O(3) quantum rotors on the two-leg ladder

Each site of the infinite two-leg ladder has a unit vector n with 3 components, whose squared angular momentum L² has levels l(l + 1). A site has 2 leg bonds and 1 rung bond.
H = ½ Σ L_i² − 3 Σ_leg n_i·n_j − 6 Σ_rung n_i·n_j.
Bound the ground-state energy per site, e.

Bounds are rounded outwards (lower ones down, upper ones up). Gaps come from the printed bounds.

Write the coupling as −6n·γn, where the matrix γ has 1/4 on leg bonds and 1/2 on rung bonds. Then −1 ≤ γ ≤ 1, and dropping L² gives e ≥ −6. Next give each bond the share |γ_ij| of its ends' kinetic energy. Its ground state is rotation invariant, and there it is |γ_ij| times the pendulum L² − 12 cos θ, with cos θ = n_i·n_j, which is tridiagonal on the zonal harmonics C_l, since cos θ C_l = ((l + 1)C_(l+1) + l C_(l−1))/(2l + 1). Its off-diagonal entries are negative, so putting any positive numbers in place of the C_l bounds it by the least ratio of a row's value to its C_l. Successive ratios C_l/C_(l−1) = 0.635, 0.415, 0.282, 0.202, 0.176, 1, 1, … give at least −7.624. The shares add up to ½ per site, so e ≥ −3.812.

Completing a square gives L_i² ≥ div F_i − F_i² for any tangent field F_i. For a matrix B = b(γ), let F_i be the part of (Bn)_i tangent to the sphere, and s = n_i·(Bn)_i. Then L_i² ≥ 2(B_ii − s) + s² − (Bn)_i², and s² − 2s ≥ −1. What is left of H is a quadratic form in unit vectors, which its extreme eigenvalue bounds, so
e ≥ tr b − 1/2 − ½ max(b² + 12γ),
with the trace taken per site and the maximum over −1 ≤ γ ≤ 1. Closed walks, with steps u = 1/4 and v = 1/2, give tr γ² = 2u² + v² = 3/8, tr γ⁴ = 6u⁴ + 12u²v² + v⁴ = 35/128 and tr γ⁶ = 20u⁶ + 90u⁴v² + 30u²v⁴ + v⁶ = 231/1024, while tr γ = tr γ³ = tr γ⁵ = 0.
b = 2.74 − 2.19γ has tr b = 2.74 and b² + 12γ = 7.5076 − 0.0012γ + 4.7961γ² ≤ 12.305, so e ≥ −3.913.
b = 3.39 − 2.16γ − 0.9γ² has tr b = 3.0525 and b² + 12γ = 11.4921 − 2.6448γ − 1.4364γ² + 3.888γ³ + 0.81γ⁴ ≤ 12.109, so e ≥ −3.502.
b = 3.47 − 1.73γ − 0.91γ² − 0.61γ³ has tr b = 3.12875 and b² + 12γ = 12.0409 − 0.0062γ − 3.3225γ² − 1.0848γ³ + 2.9387γ⁴ + 1.1102γ⁵ + 0.3721γ⁶ ≤ 12.049, so e ≥ −3.396.
The spherical model's b = √(12 − 12γ) has tr b ≥ 3.2087 by Gauss quadrature, so e ≥ −3.292, which is the spin-wave energy less 1/2.

From above, independent rotors with |ψ|² = exp(κ cos θ) have ⟨cos θ⟩ = m(κ) = coth κ − 1/κ and energy ¼κm − 6m². At κ = 6.4, m = 0.8438 and e ≤ −2.921. The bound from a Jastrow state, |ψ|² = exp(−0.41 × potential energy), is only −1.425. If |ψ|² is the distribution of the directions of correlated Gaussian vectors, the bound is only −2.393.

The table collects the lower bounds, by the degree of b. Gaps to −2.921 are relative to the best trial state's |e|, 2.921.
method | e ≥ | gap | seconds
single bonds | −3.812 | 31% | –
degree 1 | −3.913 | 34% | 0.007
degree 2 | −3.502 | 20% | 0.007
degree 3 | −3.396 | 16% | 0.02
degree 5 | −3.338 | 14% | 0.02
degree 8 | −3.311 | 13% | 0.08
square root | −3.292 | 13% | 0.1
So −3.292 ≤ e ≤ −2.921. Second-order perturbation theory gives −(9 + 1/2 × 36)/6 ≈ −4.500, below the proved floor. Spin waves give −6 + 3.209 ≈ −2.79, above a trial state.

With the coupling scaled, and the better lower bound's gap relative to the size of the upper bound:
factor | e ≥ (bonds) | e ≥ (square root) | e ≤ | state | gap
1/8 | −0.169 | −0.107 | −0.062 | Jastrow | 73%
1/4 | −0.548 | −0.396 | −0.208 | Gaussian | 90%
1/2 | −1.532 | −1.232 | −0.943 | product | 31%
2 | −8.80 | −7.97 | −7.48 | product | 6.6%
4 | −19.37 | −18.09 | −17.44 | product | 3.7%
16 | −86.50 | −83.67 | −82.52 | product | 1.4%